Three lower bounds compared for a three-term power-law potential in three dimensions

(a) A particle in three dimensions has H = −∇² + V with V = r³/4 + 9r² − 4/r (ħ²/2m = 1). E₀ is its lowest energy with angular momentum ℓ = 1. Bound E₀ by a solvable potential, by a factorization and by Temple's inequality.
(b) As in (a), with V = r³/2 + 9r² − 4/r.

Bounds are rounded outwards (lower ones down, upper ones up), and energy variances are rounded up. Gaps, percentages and ratios of misses come from the rounded numbers as printed.

(a) Writing ψ = rYf(r), with Y a spherical harmonic, makes f a radial function in 5 dimensions, with ∇²f = f″ + 4f′/r and weight r⁴.

The isotonic potential V₀ = 3969r²/400 − 459/(400r²) has levels eₙ = (63/20)(4n + 41/10). Since
  r²(V − V₀ + 61/16) = r⁵/4 − 369r⁴/400 + 61r²/16 − 4r + 459/400 = (r − 2/3)²[(r − 2)²(r/4 + 343/1200) + (1/8)(r − 226/75)² + 217/3600] + (36461/67500)(r − 17/38)² ≥ 0
min–max gives E₀ ≥ 2583/200 − 61/16 = 3641/400.

For real W(r), integrating ‖f′ + Wf‖² by parts gives H = A†A + U, with A = d/dr + W and U = V + div W − W², where div W = W′ + 4W/r (it is enough to treat f that vanish near r = 0). As A†A ≥ 0, E₀ ≥ inf U, and a number lies under U if the difference can be written with no negative term. With W = br + a, U = r³/4 + (9 − b²)r² − 2abr + 5b − a² + (4a − 4)/r, and inf U is largest near a = 1.00 and b = 2.50. For W = 5r/2 + 1,
  div W = 25/2 + 4/r and W² = 25r²/4 + 5r + 1
  U = r³/4 + 11r²/4 − 5r + 23/2
  U − 75/8 = r³/4 + 11r²/4 − 5r + 17/8 = (r − 1)²(r/4 + 1/8) + (25/8)(r − 4/5)² ≥ 0
so E₀ ≥ 75/8 > 9.37.

Let E₁ be the next level in this sector. The isotonic potential V₀ = 361r²/36 − 8/(9r²) has levels eₙ = (19/6)(4n + 13/3). Since
  r²(V − V₀ + 695/144) = r⁵/4 − 37r⁴/36 + 695r²/144 − 4r + 8/9 = (r − 1/2)²[(r − 5/2)²(r/4 + 107/228) + (1/342)(r − 77/8)²] + (125/128)(r − 3/10)² ≥ 0
min–max gives E₁ ≥ 475/18 − 695/144 = 345/16 > 21. If E₁ ≥ ρ, then (H − E₀)(H − ρ) ≥ 0, so a state of mean energy η < ρ and variance σ² gives Temple's bounds η − σ²/(ρ − η) ≤ E₀ ≤ η.

For f = φ = e^(−3r), (H + 9)f = (r³/4 + 9r² + 8/r)φ. Averaging over the normalized φ², ⟨rⁿ⁺¹⟩/⟨rⁿ⟩ = (n + 5)/6, so ⟨1/r²⟩ = 3, ⟨1/r⟩ = 3/2, ⟨r⟩ = 5/6, ⟨r²⟩ = 5/6, ⟨r³⟩ = 35/36, ⟨r⁴⟩ = 35/27, ⟨r⁵⟩ = 35/18 and ⟨r⁶⟩ = 175/54. Then
  (f, (H + 9)f) = ⟨r³/4 + 9r² + 8/r⟩ = 35/144 + 15/2 + 12 = 2843/144
  ‖(H + 9)f‖² = ⟨r⁶/16 + 9r⁵/2 + 81r⁴ + 4r² + 144r + 64/r²⟩ = 175/864 + 35/4 + 105 + 10/3 + 120 + 192 = 370903/864
so η = −9 + 2843/144 = 1547/144 and σ² = 370903/864 − (2843/144)² < 39.5. Thus E₀ ≥ 1547/144 − 39.5/(21 − 1547/144) > 6.89.

So 9.37 ≤ E₀ ≤ 10.75, a gap of 15% of the kinetic energy (9.30). Numerically (uncertified) E₀ ≈ 9.638. On the same scale the lower bounds 9.10, 9.37 and 6.89 miss it by 5.8%, 2.9% and 30%, and the upper by 12%. Here the factorization comes 0.538/0.268 ≈ 2.0 times closer than the solvable potential.

(b) The isotonic potential V₀ = 169r²/16 − 63/(64r²) has levels eₙ = (13/4)(4n + 17/4). Since
  r²(V − V₀ + 71/16) = r⁵/2 − 25r⁴/16 + 71r²/16 − 4r + 63/64 = (r − 1/2)²[(r − 2)²(r/2 + 3/8) + (9/16)(r − 3/2)²] + (3/4)(r − 5/8)² ≥ 0
min–max gives E₀ ≥ 221/16 − 71/16 = 75/8.

With W = kr + b + a/r, U = r³/2 + (9 − k²)r² − 2bkr − 2ak − b² + 5k + (−2ab + 4b − 4)/r + (3a − a²)/r², and inf U is largest near a = 0.0841, b = 0.601 and k = 2.92. For W = 29r/10 + 31/50 + 2/(25r),
  div W = 29/2 + 62/(25r) + 6/(25r²) and W² = 841r²/100 + 899r/250 + 2121/2500 + 62/(625r) + 4/(625r²)
  U = r³/2 + 59r²/100 − 899r/250 + 34129/2500 − 1012/(625r) + 146/(625r²)
  r²(U − 1949/200) = r⁵/2 + 59r⁴/100 − 899r³/250 + 19533r²/5000 − 1012r/625 + 146/625 = (r − 2/5)²[(1/2)r(r − 4/5)² + (179/100)(r − 801/895)² + 169/118140] + (961/165000)(r − 128/155)² ≥ 0
so E₀ ≥ 1949/200 > 9.74.

The isotonic potential V₀ = 169r²/16 − 5/(4r²) has levels eₙ = (13/4)(4n + 4). Since
  r²(V − V₀ + 35/8) = r⁵/2 − 25r⁴/16 + 35r²/8 − 4r + 5/4 = (r − 2)²[(r − 1/2)²(r/2 + 53/64) + r/64 + 27/256] + 7r⁴/64 ≥ 0
min–max gives E₁ ≥ 26 − 35/8 = 173/8.

For f = φ = e^(−3r), (H + 9)f = (r³/2 + 9r² + 8/r)φ. Averaging over the normalized φ², ⟨rⁿ⁺¹⟩/⟨rⁿ⟩ = (n + 5)/6, so ⟨1/r²⟩ = 3, ⟨1/r⟩ = 3/2, ⟨r⟩ = 5/6, ⟨r²⟩ = 5/6, ⟨r³⟩ = 35/36, ⟨r⁴⟩ = 35/27, ⟨r⁵⟩ = 35/18 and ⟨r⁶⟩ = 175/54. Then
  (f, (H + 9)f) = ⟨r³/2 + 9r² + 8/r⟩ = 35/72 + 15/2 + 12 = 1439/72
  ‖(H + 9)f‖² = ⟨r⁶/4 + 9r⁵ + 81r⁴ + 8r² + 144r + 64/r²⟩ = 175/216 + 35/2 + 105 + 20/3 + 120 + 192 = 95467/216
so η = −9 + 1439/72 = 791/72 and σ² = 95467/216 − (1439/72)² < 42.6. Thus E₀ ≥ 791/72 − 42.6/(173/8 − 791/72) > 6.98.

So 9.74 ≤ E₀ ≤ 10.99, a gap of 13% of the kinetic energy (9.45). Numerically (uncertified) E₀ ≈ 9.798. On the same scale the lower bounds 9.37, 9.74 and 6.98 miss it by 4.5%, 0.61% and 30%, and the upper by 13%. Here the factorization comes 0.428/0.058 ≈ 7.4 times closer than the solvable potential.